Ground-state phase diagram of the Ising model on the hcp lattice

The infinite hcp lattice consists of the integer points (x, y, z) with x − y ≡ 0 mod 3 for even z and x − y ≡ 1 mod 3 for odd z, with metric R² = x² + xy + y² + 2z². Each site has a spin σ = ±1, and H = Σ J σᵢσⱼ, counting each pair once, with couplings labelled by symmetry class.

class | R² | example | pairs per site
1 | 3 | (0,0,0) to (1,1,0), Δz = 0 | 3
1′ | 3 | (0,0,0) to (1,0,1), Δz = ±1 | 3
3 | 8 | (0,0,0) to (0,0,2) | 1
6 | 12 | (0,0,0) to (2,2,0) | 3

Bound the ground-state energy per site, E₀, for all real J₁, J₁′, J₃ and J₆.

With spatial averages C = ⟨σᵢσⱼ⟩, the energy per site is E = 3J₁C₁ + 3J₁′C₁′ + J₃C₃ + 3J₆C₆. An inequality that holds in every state of a small cluster can be averaged over all the cluster's symmetry images. That makes it a linear constraint on these moments in any configuration, periodic or not. Below, a, b, c, … are the values on a cluster's sites, in order, and brackets give the classes of their pairs.

On the straight row a (0,0,0), b (1,1,0), c (2,2,0) [ab, bc in class 1; ac in 6], ⟨(a−b+c)²⟩ = 3 − 4C₁ + 2C₆ ≥ 1, as the sum is odd, so L₁ = 1 − 2C₁ + C₆ ≥ 0.
On the triangle a (0,0,0), b (1,0,1), c (0,0,2) [ab, bc in 1′; ac in 3], (a−b+c)² ≥ 1 gives L₂ = 1 − 2C₁′ + C₃ ≥ 0.
On (4,−2,0), (0,0,0), (2,2,0) [all pairs in class 6], (a+b+c)² ≥ 1 gives L₃ = 1 + 3C₆ ≥ 0.
On the sites of L₂, (a+b+c)² ≥ 1 gives L₄ = 1 + 2C₁′ + C₃ ≥ 0.
On (0,0,0), (1,1,0), (−1,2,0) [all pairs in class 1], (a+b+c)² ≥ 1 gives L₅ = 1 + 3C₁ ≥ 0.
On the triangular bipyramid a (1,0,−1), b (2,−1,0), c (0,0,0), d (1,1,0), e (1,0,1) [bc, bd, cd in 1; ab, ac, ad, be, ce, de in 1′; ae in 3], ⟨(b+c+d−a−e)²⟩ = 5 + 6C₁ − 12C₁′ + 2C₃ ≥ 1, so L₆ = 2 + 3C₁ − 6C₁′ + C₃ ≥ 0.
On the sites of L₆, ⟨(a+b+c+d+e)²⟩ = 5 + 6C₁ + 12C₁′ + 2C₃ ≥ 1, so L₇ = 2 + 3C₁ + 6C₁′ + C₃ ≥ 0.

These, with the obvious 1 − C₃ ≥ 0 and 1 − C₆ ≥ 0, enclose a polytope with 14 vertices. As E is linear, its least value at a vertex bounds E₀ from below.

vertex | k with Lₖ = 0 | C₁ | C₁′ | C₃ | C₆ | E
I | 1, 2, 6 | 1 | 1 | 1 | 1 | 3J₁ + 3J₁′ + J₃ + 3J₆
II | 1, 4, 7 | 1 | −1 | 1 | 1 | 3J₁ − 3J₁′ + J₃ + 3J₆
III | 1, 2, 4 | 1 | 0 | −1 | 1 | 3J₁ − J₃ + 3J₆
IV | 5, 6 | −1/3 | 1/3 | 1 | 1 | J₁′ + J₃ + 3J₆ − J₁
V | 2, 4, 5, 6, 7 | −1/3 | 0 | −1 | 1 | 3J₆ − J₁ − J₃
VI | 5, 7 | −1/3 | −1/3 | 1 | 1 | J₃ + 3J₆ − J₁ − J₁′
VII | 1, 3, 6 | 1/3 | 2/3 | 1 | −1/3 | J₁ + 2J₁′ + J₃ − J₆
VIII | 1, 2, 3, 6 | 1/3 | 1/2 | 0 | −1/3 | (2J₁ + 3J₁′ − 2J₆)/2
IX | 1, 2, 3, 4 | 1/3 | 0 | −1 | −1/3 | J₁ − J₃ − J₆
X | 1, 3, 4, 7 | 1/3 | −1/2 | 0 | −1/3 | (2J₁ − 3J₁′ − 2J₆)/2
XI | 1, 3, 7 | 1/3 | −2/3 | 1 | −1/3 | J₁ − 2J₁′ + J₃ − J₆
XII | 3, 5, 6 | −1/3 | 1/3 | 1 | −1/3 | J₁′ + J₃ − J₁ − J₆
XIII | 2, 3, 4, 5, 6, 7 | −1/3 | 0 | −1 | −1/3 | −J₁ − J₃ − J₆
XIV | 3, 5, 7 | −1/3 | −1/3 | 1 | −1/3 | J₃ − J₁ − J₁′ − J₆

Periodic structures realize these:
I: σ = +1 everywhere.
II: σ = −1 only where z ≡ 1 mod 2 (2-site cell).
III: σ = −1 only where z ≡ 0, 1 mod 4 (4-site cell).
IV: σ = −1 only where x + y + z ≡ 0 mod 2 (4-site cell).
V: σ = −1 only where 2x + 2y + z ≡ 0, 1 mod 4 (4-site cell).
VI: σ = −1 only where x + y ≡ 0 mod 2 (4-site cell, B19 order).
VII: σ = −1 only where x − y ≡ 0, 1, 3, 4 mod 12 (8-site cell).
VIII: σ = −1 only where 2x − 2y − z ≡ 0, 1, 3, 6 mod 8 (8-site cell).
IX: σ = −1 only where x − y + 3z ≡ 0, 1, 3, 4 mod 12 (8-site cell).
X: σ = −1 only where 2x − 2y − z ≡ 0, 1, 2, 7 mod 8 (8-site cell).
XI: σ = −1 only where x − y ≡ 0, 3, 7, 10 mod 12 (8-site cell).
XII: σ = −1 only where y ≡ 0, 1 mod 4 (8-site cell).
XIII: σ = −1 only where 5x + y + 3z ≡ 0, 2, 5, 9 mod 12 (8-site cell).
XIV: σ = −1 only where y + 2z ≡ 0, 1 mod 4 (8-site cell).

As all 14 are realized, the bound is always exact. A realized vertex is a ground state wherever no adjacent vertex (in brackets) is lower, for example:
XII: J₆ ≥ 0 (IV), 2J₁ + J₁′ ≥ 0 (VII), J₁′ + 2J₃ ≤ 0 (XIII), J₁′ ≤ 0 (XIV).
XIII: J₆ ≥ 0 (V), 4J₁ + 3J₁′ + 2J₃ ≥ 0 (VIII), J₁ ≥ 0 (IX), 4J₁ + 2J₃ ≥ 3J₁′ (X), J₁′ + 2J₃ ≥ 0 (XII), 2J₃ ≥ J₁′ (XIV).
XIV: J₆ ≥ 0 (VI), 2J₁ ≥ J₁′ (XI), J₁′ ≥ 0 (XII), J₁′ ≥ 2J₃ (XIII).

The last table starts from the box in which each moment has its own range, and admits the Lₖ by cluster size. It counts the region's vertices and those that a structure realizes. The searches whose results were kept took 1 s.

inequalities | vertices | realized | relative volume
none | 16 | 2 | 8.42
up to 3 sites | 12 | 6 | 1.40
up to 5 sites | 14 | 14 | 1.00